Weighted cluster bounds for the site-dependent Hubbard model on the Lieb lattice at n = 2/3

Spin-½ electrons move on an infinite two-dimensional lattice with sites A, B and C in each cell. Each cell's bonds, with the far end's cell offset in brackets, are A–B, A–C, B–A(1,0), C–A(0,1). Coordination numbers are 4 for A, and 2 for B and C.

  H = −Σ_bonds t T_ij + Σ_sites U d_i,

with T_ij = Σ_σ (c†_iσ c_jσ + h.c.), n_i = n_i↑ + n_i↓ and d_i = n_i↑ n_i↓. Here t = 1; U = −4 on A; U = 8 on B and C. There are n = 2/3 electrons per site, or 2 per cell, and e is the ground-state energy per site. How well do clusters of 2 to 8 sites, and stars, bound e from below?

Bounds are rounded outwards (lower ones down, upper ones up), and levels are rounded down unless marked “about”. Unless stated otherwise, gaps and percentages come from the printed numbers.

Single bonds. Sharing each site's terms equally among its bonds writes H − μ Σ n_i, with μ = −3.6, as a sum of two-site operators h.
  4 per cell (1 = A, 2 = B): h = −T_12 − d_1 + 4 d_2 + 0.9 n_1 + 1.8 n_2. Its covalent and two ionic singlets form [[2.7, −√2, −√2], [−√2, 0.8, 0], [−√2, 0, 7.6]]. With N = 0 to 4 electrons the lowest levels are 0, 1.35 − 0.05√481 ≥ 0.2534, −0.0155, 2.4351 and 8.4.
A cell has ⟨Σ n_i⟩ = 2, so e ≥ [4 × (−0.0155) − 3.6 × 2]/3 ≥ −2.4207.

Stars. Give each site its own terms, with μ = −1.5, and half of each of its bonds. Its neighbours then enter through a single orbital 2, with hopping ½√(Σt²).
  A: Σt² = 4 × 1², so h = −T_12 − 4 d_1 + 1.5 n_1, with lowest levels 0, −0.5, −1.8697, 0.25 − 0.25√41 ≥ −1.3508 and −1 for N = 0 to 4.
  B and C: Σt² = 2 × 1², so h = −√0.5 T_12 + 8 d_1 + 1.5 n_1, with lowest levels 0, 0.75 − 0.25√17 ≥ −0.2808, −0.5179, 6.25 − 0.75√41 ≥ 1.4476 and 11 for N = 0 to 4.
So e ≥ [−1.8697 + 2 × (−0.5179) − 1.5 × 2]/3 = −1.9685.

Upper bounds come from trial states. Uncorrelated sites, filled at random so as to minimize just the on-site terms, have energy −4/3. A Hartree–Fock state with no appreciable local spins and about equal densities on equivalent sites gives e ≤ −1.8701. Separate strips holding 15/16 of the bonds, in matrix-product states of bond dimension 120, give e ≤ −1.8545. A gap is the distance from a lower bound to −1.8701, relative to the energy −4/3 + 1.8701 ≈ 0.5368 gained over the uncorrelated sites.

Anderson's clusters. Averaging a ground state over the lattice's symmetries keeps its energy and gives equivalent terms equal means. The equivalent sites are B ~ C. So if a cluster operator h has the same total coefficient, for each type of term, as one cell of H − μ Σ n_i, then 3e − 2μ = ⟨h⟩, which is at least the lowest level λ of h over all sectors of particle number and Sᶻ. Each bound has its own best μ, and a cluster's means refer to a mixture of the lowest states of h with the right density. The table gives the lower bound on e when each total is shared equally, and when the shares are optimized. Sites are named by position, so B10 is site B of cell (1,0).
row | sites | shape | bonds | largest sector | equal weights | optimized | gap | seconds
(a) | A00 B00 C00 | path | 2 | 9 | −2.3345 | −2.3345 | 87% | <0.1
(b) | A00 B00 A10 | path | 2 | 9 | −2.0610 | −2.0610 | 36% | <0.1
(c) | B01 C10 A11 B11 | star | 3 | 36 | −2.0633 | −2.0633 | 36% | <0.1
(d) | A00 B00 C00 A01 | path | 3 | 36 | −2.1443 | −2.0152 | 27% | 0.1
(e) | B01 C10 A11 B11 C11 | star | 4 | 100 | −1.9112 | −1.9112 | 7.7% | 0.1
(f) | A01 B01 C10 A11 B11 C11 | tree | 5 | 400 | −2.1140 | −1.9104 | 7.5% | 0.6
(g) | B00 B01 A10 B10 C10 A11 B11 | tree | 6 | 1225 | −2.0505 | −1.9685 | 18% | 1
(h) | A01 B01 A10 C10 A11 B11 C11 | tree | 6 | 1225 | −2.0769 | −1.9102 | 7.5% | 1
(i) | A00 B00 C00 A01 B01 A10 C10 A11 | 8-ring | 8 | 4900 | −1.9789 | −1.9789 | 20% | 2
(j) | A01 B01 A10 C10 A11 B11 C11 A12 | tree | 7 | 4900 | −2.0339 | −1.9086 | 7.2% | 11
With equal weights (c), (d), (f), (g), (h), (i) and (j) each lose to some smaller cluster. Optimized, (f) with 6 sites beats every equal-weight row. At equal size, optimized (j) beats (i) despite having fewer bonds.

Number the sites as listed, from 1. Row (d) has bonds 12 13 34. Its optimized weights, at μ = −2.52, round to
  h = −0.38 T_12 − 1.98 T_13 − 1.64 T_34 − 3.55 d_1 − 0.45 d_4 + 2.54 d_2 + 13.46 d_3 + 2.08 n_1 + 0.44 n_4 + 0.02 n_2 + 5.02 n_3.
With 0, 1, 2, … electrons the lowest levels are about 0.00, −0.34, −1.007, −1.009, −1.005, −0.82, 1.77, 8.30, 27.12. The proved minimum gives e ≥ [−1.0090 − 2.52 × 2]/3 ≥ −2.0164. A separate certificate, not shown, has less rounded coefficients, and its own minimum over all particle numbers gives −2.0152.

Row (f) has bonds 12 24 34 45 46. Its optimized weights, at μ = 0.03, round to
  h = −0.09 T_12 − 1.04 T_24 − 2.87(T_34 + T_45 + T_46)/3 − 0.01 d_1 − 3.99 d_4 + 4.44 d_2 + 11.56(d_3 + d_5 + d_6)/3 + 0.02 n_1 − 0.05 n_4 + 0.23 n_2 − 0.29(n_3 + n_5 + n_6)/3.
The levels are about 0.00, −1.99, −5.781, −5.784, −5.793, −5.792, −5.777, −5.52, −4.64, −0.99, 2.83, 6.98, 11.82. The proved minimum gives e ≥ [−5.7930 + 0.03 × 2]/3 = −1.9110. A separate certificate with less rounded coefficients gives −1.9104.

Row (h) has bonds 12 25 34 45 56 57. In its certificate, at μ = −0.108, h is the sum over rows of the coefficient times the average of the operators.
operators | equal share | mean at equal shares (uncertified) | optimized coefficient, rounded
T_ij, total −4:
  T_12, T_34 | 1/3 | 0.93 | −0.155
  T_25, T_45 | 1/3 | 0.75 | −1.999
  T_56, T_57 | 1/3 | 0.89 | −1.846
d_i on A, total −4:
  d_1, d_3 | 2/3 | 0.77 | 0
  d_5 | 1/3 | 0.59 | −4
d_i on B and C, total 16:
  d_2, d_4 | 1/2 | 0.01 | 8.545
  d_6, d_7 | 1/2 | 0.002 | 7.455
n_i on A, total 0.108:
  n_1, n_3 | 2/3 | 1.68 | 0.035
  n_5 | 1/3 | 1.53 | 0.073
n_i on B and C, total 0.216:
  n_2, n_4 | 1/2 | 0.24 | 0.407
  n_6, n_7 | 1/2 | 0.14 | −0.191
The levels are about 0.00, −1.86, −5.512, −5.513, −5.515, −5.515, −5.515, −5.508, −5.36, −5.00, −4.07, −0.47, 3.36, 7.89, 12.65. The proved minimum gives e ≥ [−5.5155 − 0.108 × 2]/3 = −1.9105. A separate certificate with less rounded coefficients gives −1.9102. Equal weights let ⟨T_12⟩ exceed ⟨T_25⟩ by 0.18, and the optimum brings both to about 0.74.

Reweighting (h) gains 0.1667, or 81% of its gap at equal weights. By the unrounded bounds of separate runs, reweighting only n_i gives 36% of that gain, only d_i gives 20% and only T_ij gives 3%. Reweighting all but n_i gives 99%, all but d_i gives 57% and all but T_ij gives 63%.

The gap 0.0401 of (h) splits among the terms of H by the difference of their uncertified means:
term | coefficient per site | mean in the bound | in the best trial state | part of the gap
T_ij | −4/3 | 0.7413 | 0.6769 | 0.086
d_i on A | −4/3 | 0.7011 | 0.7445 | −0.058
d_i on B and C | 16/3 | 0.0025 | 0.0047 | 0.012

Result: −1.9086 ≤ e ≤ −1.8701, a gap of 7.2%. The lower bound comes from row (j), by a separate certificate that is not shown.